Order of two Bloch levels at A in a hexagonal lattice with space group P3̄

A particle in the infinite continuum has H = −∇² + V, with

V = −0.3 C₁ + 0.1 C₂ + 0.05 C₃
C₁ = cos z
C₂ = cos(x + z) + cos(y − z) + cos(x − y − z)
C₃ = cos(2x − y − z) + cos(x − 2y + z) + cos(x + y + z)

The coordinates are the phases bᵢ·r of the cell's reciprocal basis, so ∇² = ∂x² + ∂x∂y + ∂y² + 1.5∂z², with energies in units of ħ²b₁²/2m. Reciprocal vectors G = (h, j, l) have integer entries, and |G|² = h² + hj + j² + 1.5l².

At Bloch vector k = (0, 0, 1/2), sector A is even under (x, y, z) → (y, −x + y, −z). Sector B is odd under (y, −x + y, −z). Bound their lowest levels, E_A and E_B, and Δ = E_B − E_A.

Bounds are rounded outwards (lower ones down, upper ones up). Percentages, and bounds on Δ for this V, come from the printed numbers.

Term by term V ≥ −(0.3×1 + 0.1×3 + 0.05×3) = −0.75, and subdividing the cell proves V ≥ v = −0.454.

Sector A has symmetrized waves of kinetic energy 0.375, 1.375, 1.375, …, of which 14 are needed.

function | kinetic energy t | mean square
f₁ = cos(z/2) | 0.375 | 1/2
f₂ = cos(x + z/2) + cos(y − z/2) + cos(x − y − z/2) | 1.375 | 3/2
f₃ = cos(x − z/2) + cos(y + z/2) + cos(x − y + z/2) | 1.375 | 3/2
f₄ = cos(2x − y + z/2) + cos(x − 2y − z/2) + cos(x + y − z/2) | 3.375 | 3/2
f₅ = cos(2x − y − z/2) + cos(x − 2y + z/2) + cos(x + y + z/2) | 3.375 | 3/2
f₆ = cos(3z/2) | 3.375 | 1/2
f₇ = cos(2x + z/2) + cos(2y − z/2) + cos(2x − 2y − z/2) | 4.375 | 3/2
f₈ = cos(x + 3z/2) + cos(y − 3z/2) + cos(x − y − 3z/2) | 4.375 | 3/2
f₉ = cos(x − 3z/2) + cos(y + 3z/2) + cos(x − y + 3z/2) | 4.375 | 3/2
f₁₀ = cos(2x − y − 3z/2) + cos(x − 2y + 3z/2) + cos(x + y + 3z/2) | 6.375 | 3/2
f₁₁ = cos(3x − y − z/2) + cos(2x − 3y + z/2) + cos(x + 2y + z/2) | 7.375 | 3/2
f₁₂ = cos(2x + 3z/2) + cos(2y − 3z/2) + cos(2x − 2y − 3z/2) | 7.375 | 3/2
f₁₃ = cos(2x − 3z/2) + cos(2y + 3z/2) + cos(2x − 2y + 3z/2) | 7.375 | 3/2
f₁₄ = cos(3x − 2y − 3z/2) + cos(2x + y + 3z/2) + cos(x − 3y + 3z/2) | 10.375 | 3/2

C₁f₁ = (1/2) f₁ + (1/2) f₆
C₂f₁ = (1/2) f₂ + (1/2) f₈
C₃f₁ = (1/2) f₅ + (1/2) f₁₀
Vf₁ = −0.15 f₁ + 0.05 f₂ + 0.025 f₅ − 0.15 f₆ + 0.05 f₈ + 0.025 f₁₀
C₁f₂ = (1/2) f₃ + (1/2) f₈
C₂f₂ = (3/2) f₁ + (1/2) f₄ + (1/2) f₅ + f₉ + (1/2) f₁₂
C₃f₂ = (1/2) f₃ + (1/2) f₇ + (1/2) f₈ + (1/2) f₁₁ + (1/2) f₁₃ + (1/2) f₁₄
Vf₂ = 0.15 f₁ − 0.125 f₃ + 0.05 f₄ + 0.05 f₅ + 0.025 f₇ − 0.125 f₈ + 0.1 f₉ + 0.025 f₁₁ + 0.05 f₁₂ + 0.025 f₁₃ + 0.025 f₁₄

So f₁ has energy θ = 0.375 − 0.15 = 0.225, and squared couplings (after normalization) w₂ = 0.05²×3 = 0.0075, w₅ = 0.025²×3 = 0.001875, w₆ = 0.15² = 0.0225, w₈ = 0.05²×3 = 0.0075 and w₁₀ = 0.025²×3 = 0.001875. Orthogonal to f₁ and f₂, H ≥ t + v ≥ 1.375 − 0.454 = 0.921. So E = 0.2067 is a lower bound if the Schur complement of H − E on f₁ and f₂ is nonnegative. Each other function lowers that by at most the product of its couplings over t + v − E, which leaves 1/2 × [[a, b], [b, c]], with
a = 0.0183 − 0.024375/2.7143 − 0.0075/3.7143 − 0.001875/5.7143 ≥ 0.00697
c = 3.5049 − 0.046875/0.7143 − 0.015/2.7143 − 0.07875/3.7143 − 0.01125/6.7143 − 0.001875/9.7143 ≥ 3.41067
|b| = |0.15 − 0.00375/2.7143 + 0.01875/3.7143| ≤ 0.15367
As a > 0 and ac ≥ b², E_A ≥ 0.2067. From above, f₁ + u f₂ has energy (0.225 + 0.3 u + 4.125 u²)/(1 + 3 u²), and u = −0.043 gives E_A ≤ 0.2186.

Sector B starts at t = 0.375, 1.375, 1.375, …, of which 14 are needed.

function | t | mean square
g₁ = sin(z/2) | 0.375 | 1/2
g₂ = sin(x + z/2) − sin(y − z/2) − sin(x − y − z/2) | 1.375 | 3/2
g₃ = sin(x − z/2) − sin(y + z/2) − sin(x − y + z/2) | 1.375 | 3/2
g₄ = sin(2x − y + z/2) − sin(x − 2y − z/2) − sin(x + y − z/2) | 3.375 | 3/2
g₅ = sin(2x − y − z/2) − sin(x − 2y + z/2) − sin(x + y + z/2) | 3.375 | 3/2
g₆ = sin(3z/2) | 3.375 | 1/2
g₇ = sin(2x + z/2) − sin(2y − z/2) − sin(2x − 2y − z/2) | 4.375 | 3/2
g₈ = sin(x + 3z/2) − sin(y − 3z/2) − sin(x − y − 3z/2) | 4.375 | 3/2
g₉ = sin(x − 3z/2) − sin(y + 3z/2) − sin(x − y + 3z/2) | 4.375 | 3/2
g₁₀ = sin(2x − y − 3z/2) − sin(x − 2y + 3z/2) − sin(x + y + 3z/2) | 6.375 | 3/2
g₁₁ = sin(3x − y − z/2) − sin(2x − 3y + z/2) − sin(x + 2y + z/2) | 7.375 | 3/2
g₁₂ = sin(2x + 3z/2) − sin(2y − 3z/2) − sin(2x − 2y − 3z/2) | 7.375 | 3/2
g₁₃ = sin(2x − 3z/2) − sin(2y + 3z/2) − sin(2x − 2y + 3z/2) | 7.375 | 3/2
g₁₄ = sin(3x − 2y − 3z/2) − sin(2x + y + 3z/2) − sin(x − 3y + 3z/2) | 10.375 | 3/2

C₁g₁ = −(1/2) g₁ + (1/2) g₆
C₂g₁ = −(1/2) g₂ + (1/2) g₈
C₃g₁ = (1/2) g₅ − (1/2) g₁₀
Vg₁ = 0.15 g₁ − 0.05 g₂ + 0.025 g₅ − 0.15 g₆ + 0.05 g₈ − 0.025 g₁₀
C₁g₂ = (1/2) g₃ + (1/2) g₈
C₂g₂ = −(3/2) g₁ − (1/2) g₄ + (1/2) g₅ − g₉ + (1/2) g₁₂
C₃g₂ = (1/2) g₃ − (1/2) g₇ + (1/2) g₈ + (1/2) g₁₁ − (1/2) g₁₃ − (1/2) g₁₄
Vg₂ = −0.15 g₁ − 0.125 g₃ − 0.05 g₄ + 0.05 g₅ − 0.025 g₇ − 0.125 g₈ − 0.1 g₉ + 0.025 g₁₁ + 0.05 g₁₂ − 0.025 g₁₃ − 0.025 g₁₄

Here θ = 0.375 + 0.15 = 0.525, and w₂ = 0.05²×3 = 0.0075, w₅ = 0.025²×3 = 0.001875, w₆ = 0.15² = 0.0225, w₈ = 0.05²×3 = 0.0075 and w₁₀ = 0.025²×3 = 0.001875. Keeping g₁ and g₂, with E = 0.5037 below 1.375 − 0.454:
a = 0.0213 − 0.024375/2.4173 − 0.0075/3.4173 − 0.001875/5.4173 ≥ 0.00867
c = 2.6139 − 0.046875/0.4173 − 0.015/2.4173 − 0.07875/3.4173 − 0.01125/6.4173 − 0.001875/9.4173 ≥ 2.47036
|b| = |−0.15 − 0.00375/2.4173 + 0.01875/3.4173| ≤ 0.14607
As a > 0 and ac ≥ b², E_B ≥ 0.5037. From above, g₁ + u g₂ has energy (0.525 − 0.3 u + 4.125 u²)/(1 + 3 u²), and u = 0.058 gives E_B ≤ 0.5163.

So far 0.2851 ≤ Δ ≤ 0.3096, which already puts A lower. Now let P project on a sector's n functions of least kinetic energy, listed above or not. Ritz's upper bound ignores the rest. Schur's lower bound keeps the couplings to them, but lowers V to −0.454 among them. Aronszajn's lowers W = V + 0.454 ≥ 0 to WP(PWP)⁻¹PW, and also bounds the second level, which Temple's inequality needs.

sector | n | Ritz (upper) | Schur | Aronszajn | Temple | (upper − best lower)/splitting | time
A | 1 | 0.225 | 0.203 | 0.204 | 0.165 | 7.1% | 5 ms
A | 3 | 0.219 | 0.206 | 0.207 | 0.185 | 4.0% | 3 ms
A | 10 | 0.20863 | 0.20826 | 0.20826 | 0.20666 | 0.12% | 4 ms
A | 27 | 0.2082900 | 0.2082887 | 0.2082887 | 0.2082768 | 0.00044% | 6 ms
B | 1 | 0.525 | 0.494 | 0.496 | 0.420 | 9.8% | 4 ms
B | 3 | 0.517 | 0.503 | 0.504 | 0.467 | 4.4% | 4 ms
B | 10 | 0.50585 | 0.50553 | 0.50553 | 0.50328 | 0.11% | 5 ms
B | 27 | 0.5055568 | 0.5055556 | 0.5055556 | 0.5055386 | 0.00040% | 6 ms

Hence 0.2972656 ≤ Δ ≤ 0.2972681, and A is lower. Among all the levels at this k (uncertified), E_A is band 1 and E_B is band 2.

First-order perturbation theory gives Δ = 0.3. Second order gives 0.225 − 0.0075/1 − 0.024375/3 − 0.0075/4 − 0.001875/6 ≈ 0.2072 for A, which is provably too low, by about 0.37% of |Δ|. For B it gives 0.525 − 0.0075/1 − 0.024375/3 − 0.0075/4 − 0.001875/6 ≈ 0.5072, which is provably too high, by about 0.55% of |Δ|.

With λV in place of V, second order predicts Δ ≈ 0.3 λ.

λ | predicted | certified Δ
−1 | −0.300 | [−0.298, −0.297]
0.25 | 0.0750 | [0.0749, 0.0750]
0.5 | 0.150 | [0.149, 0.150]
1 | 0.300 | [0.297, 0.298]
2 | 0.600 | [0.571, 0.572]
4 | 1.20 | [0.791, 0.792]